Three lower bounds compared for a quartic single well

A particle on the line has H = −d²/dx² + V with V = x⁴/5 + x (ħ²/2m = 1). E₀ is its lowest energy. Bound E₀ by a solvable potential, by a factorization and by Temple's inequality.

Bounds are rounded outwards (lower ones down, upper ones up). Gaps, percentages and ratios of misses come from the rounded numbers as printed.

The harmonic potential V₀ = 49x²/100 + 49x/50 has levels eₙ = (7/10)(2n + 1) − 49/100. Since
  V − V₀ + 1/3 = x⁴/5 − 49x²/100 + x/50 + 1/3 = (1/5)(x² − 5/4)² + (1/100)(x + 1)² + 13/1200 ≥ 0
min–max gives E₀ ≥ 21/100 − 1/3 = −37/300.

For real W(x), integrating ‖ψ′ + Wψ‖² by parts gives H = A†A + U, with A = d/dx + W and U = V + W′ − W². As A†A ≥ 0, E₀ ≥ inf U, and a number lies under U if the difference can be written with no negative term. With W = kx² + bx + a, U = (1/5 − k²)x⁴ − 2bkx³ − (2ak + b²)x² + (−2ab + 2k + 1)x + b − a², and inf U is largest near a = 0.540, b = 0.475 and k = −0.285. For W = −x²/4 + x/2 + 9/16,
  W′ = 1/2 − x/2 and W² = x⁴/16 − x³/4 − x²/32 + 9x/16 + 81/256
  U = 11x⁴/80 + x³/4 + x²/32 − x/16 + 47/256
  U − 37/256 = 11x⁴/80 + x³/4 + x²/32 − x/16 + 5/128 = (x + 5/4)²[(11/80)(x − 15/44)² + 3/7040] + (11/320)(x + 5/8)² ≥ 0
so E₀ ≥ 37/256 > 0.144.

Let E₁ be the next level. The harmonic potential V₀ = x² + x has levels eₙ = (2n + 1) − 1/4. Since
  V − V₀ + 5/4 = x⁴/5 − x² + 5/4 = (1/5)(x² − 5/2)² ≥ 0
min–max gives E₁ ≥ 11/4 − 5/4 = 3/2. If E₁ ≥ ρ, then (H − E₀)(H − ρ) ≥ 0, so a state of mean energy η < ρ and variance σ² gives Temple's bounds η − σ²/(ρ − η) ≤ E₀ ≤ η.

For ψ = (1 + x/4)φ with φ = e^(−(x + 1)²/2), Hψ = (x⁵/20 + x⁴/5 − x³/4 − 5x²/4 − x/2 + 1/2)φ. Averaging over the normalized φ², x is Gaussian with mean −1 and variance 1/2, so ⟨x⟩ = −1, ⟨x²⟩ = 3/2, ⟨x³⟩ = −5/2, ⟨x⁴⟩ = 19/4, ⟨x⁵⟩ = −39/4, ⟨x⁶⟩ = 173/8, ⟨x⁷⟩ = −407/8, ⟨x⁸⟩ = 2025/16, ⟨x⁹⟩ = −5281/16 and ⟨x¹⁰⟩ = 28787/32. Then
  ‖ψ‖² = ⟨x²/16 + x/2 + 1⟩ = 3/32 − 1/2 + 1 = 19/32
  (ψ, Hψ) = ⟨x⁶/80 + x⁵/10 + 11x⁴/80 − 9x³/16 − 11x²/8 − 3x/8 + 1/2⟩ = 173/640 − 39/40 + 209/320 + 45/32 − 33/16 + 3/8 + 1/2 = 107/640
  ‖Hψ‖² = ⟨x¹⁰/400 + x⁹/50 + 3x⁸/200 − 9x⁷/40 − 39x⁶/80 + 19x⁵/40 + 161x⁴/80 + x³ − x² − x/2 + 1/4⟩ = 28787/12800 − 5281/800 + 243/128 + 3663/320 − 6747/640 − 741/160 + 3059/320 − 5/2 − 3/2 + 1/2 + 1/4 = 1651/12800
so η = (107/640)/(19/32) = 107/380 and σ² = (1651/12800)/(19/32) − (107/380)² = 249/1805. Thus E₀ ≥ 107/380 − (249/1805)/(3/2 − 107/380) = 1559/9260 > 0.168.

So 0.168 ≤ E₀ ≤ 0.282, a gap of 11% of the zero-point energy (1.07). Numerically (uncertified) E₀ ≈ 0.2603. On the same scale the lower bounds −0.124, 0.144 and 0.168 miss it by 36%, 11% and 8.6%, and the upper by 2.0%. Here Temple's inequality comes 0.1163/0.0923 ≈ 1.3 times closer than the factorization.